Closed-walk bounds for the Γ-matrix Kitaev model on a modulated diamond lattice, K = (3, 2)

Spins 3/2, each with five anticommuting Hermitian matrices Γ that square to 1, sit on an infinite diamond lattice with a periodic pattern of couplings. Its 3D cell has two sites (A1, A2), and A2(1,0,1) is A2 shifted by (1,0,1) cells. Each cell's four bonds form two symmetry classes:
class 1, K₁ = 3: A1–A2, A1–A2(1,0,1) (making chains)
class 2, K₂ = 2: A1–A2(0,0,1), A1–A2(0,1,1) (making chains)
A site uses a different Γ for each of its bonds in H = Σ K ΓᵢΓⱼ. Bound the ground-state energy per site, e, without assuming a flux sector.

Bounds are rounded outwards (lower ones down, upper ones up), and any percentage after “over” down. Gaps come from the printed bounds.

Kitaev's mapping turns H into free Majorana fermions with conserved bond signs uᵢⱼ = −uⱼᵢ = ±1. For the best signs, e = −⟨|ε|⟩/2, averaged over the eigenvalues ε of Mᵢⱼ = iKuᵢⱼ. Row sums show |ε| ≤ 10. The moments μₙ = ⟨εⁿ⟩ count closed walks, and odd loops cancel against their reverses. Let w₁, w₂, w₃, w₄ be the mean product of iu around these loops, from −1 (π flux) to 1:
w₁: A1–A2(0,0,1)–A1(0,0,1)–A2(1,0,2)–A1(1,0,1)–A2(1,0,1), two hexagons a cell
w₂: A1–A2(0,0,1)–A1(0,0,1)–A2(0,1,2)–A1(0,1,1)–A2(0,1,1), two hexagons a cell
w₃: A1–A2(1,0,1)–A1(1,0,1)–A2(1,0,2)–A1(0,0,1)–A2(0,1,2)–A1(0,1,1)–A2(0,1,1), four octagons a cell
w₄: A1–A2(0,0,1)–A1(0,0,1)–A2(1,0,2)–A1(1,0,1)–A2(1,1,2)–A1(0,1,1)–A2(0,1,1), two octagons a cell
With ΣK² = 26 at A1,
  μ₂ = 26
  μ₄ = 1158
  μ₆ = 60788 + 3888w₁ + 1728w₂
  μ₈ = 3467782 + 580608w₁ + 281088w₂ + 41472w₃ + 20736w₄
  μ₁₀ = 208179036 + 61158240w₁ + 31487040w₂ + 8087040w₃ + 4043520w₄ + 4277520v
where −1 ≤ v ≤ 1 averages the 48 further loops a cell that 10 steps can trace.

Cauchy–Schwarz gives e ≥ −√μ₂/2 ≥ −2.5496. An even polynomial that touches t = |ε| from above at 4 and 8 uses more:
  180224 + 19200t² − 192t⁴ + t⁶ − 110592t = (t − 4)²(t − 8)²(176 + 24t + t²) ≥ 0.
Averaging gives 110592⟨|ε|⟩ ≤ 517876 + 3888w₁ + 1728w₂, which is at most 523492, at w₁ = 1 and w₂ = 1. So e ≥ −130873/55296 > −2.3668.

For a trial sector, take u = 1 along each bond as listed, but −1 on A1–A2, repeated in every cell. Then w₁ = 1, w₂ = 1, w₃ = 1 and w₄ = 1, and this sector has μ₄ = 1158 and μ₆ = 66404. Hölder's inequality gives e ≤ −√(μ₂³/μ₄)/2 ≤ −1.9479, and polynomials under |ε| of degree 8, 12 and 32 give −2.1734, −2.2402 and −2.2946. An uncertified band sum is −2.3020.

Any even polynomial above |ε| on [0, 10] bounds e from below once every loop is given its worst flux. A linear program picks one of each degree, and Sturm's theorem checks it. The last two columns describe the uncertified optimum, and like the gap they use the loop relations.
degree | loop types | e ≥ | with loop relations | relative gap to −2.2946 | touches at t | w₁, w₂, w₃, w₄
2 | 0 | −2.5496 | −2.5496 | 11% | 5.1 | –
4 | 0 | −2.4332 | −2.4332 | 6.0% | 4.4, 10.0 | –
6 | 2 | −2.3636 | −2.3636 | 3.0% | 3.6, 7.9 | 1, 1
8 | 4 | −2.3525 | −2.3430 | 2.1% | 3.2, 7.1, 10.0 | 1, 1, 1, 1
10 | 16 | −2.3453 | −2.3274 | 1.4% | 2.7, 6.1, 8.9 | 1, 1, 1, 1
12 | 49 | −2.3453 | −2.3207 | 1.1% | 2.5, 5.6, 8.4, 10.0 | 1, 1, 1, 1
Two loops of type 1 merge into one of type 4, whose sign is their product. That relation requires 2w₁ − w₄ ≤ 1. Without the relations, the optimum at degree 8 has w₁ = 1 and w₄ = −1, which makes the left side 3.

The best lower bound is the table's entry for degree 12 with loop relations, from a separate polynomial that isn't printed. So −2.3207 ≤ e ≤ −2.2946. At degree 12 with the loop relations, w₁ ≤ 0.11 would force e ≥ −2.2942, so over 55% of those hexagons have zero flux. The 0.0261 between the bounds is too wide for this energy argument to fix the sign of w₂ or w₃. Only w₁, w₂ and w₃ were tested in this way.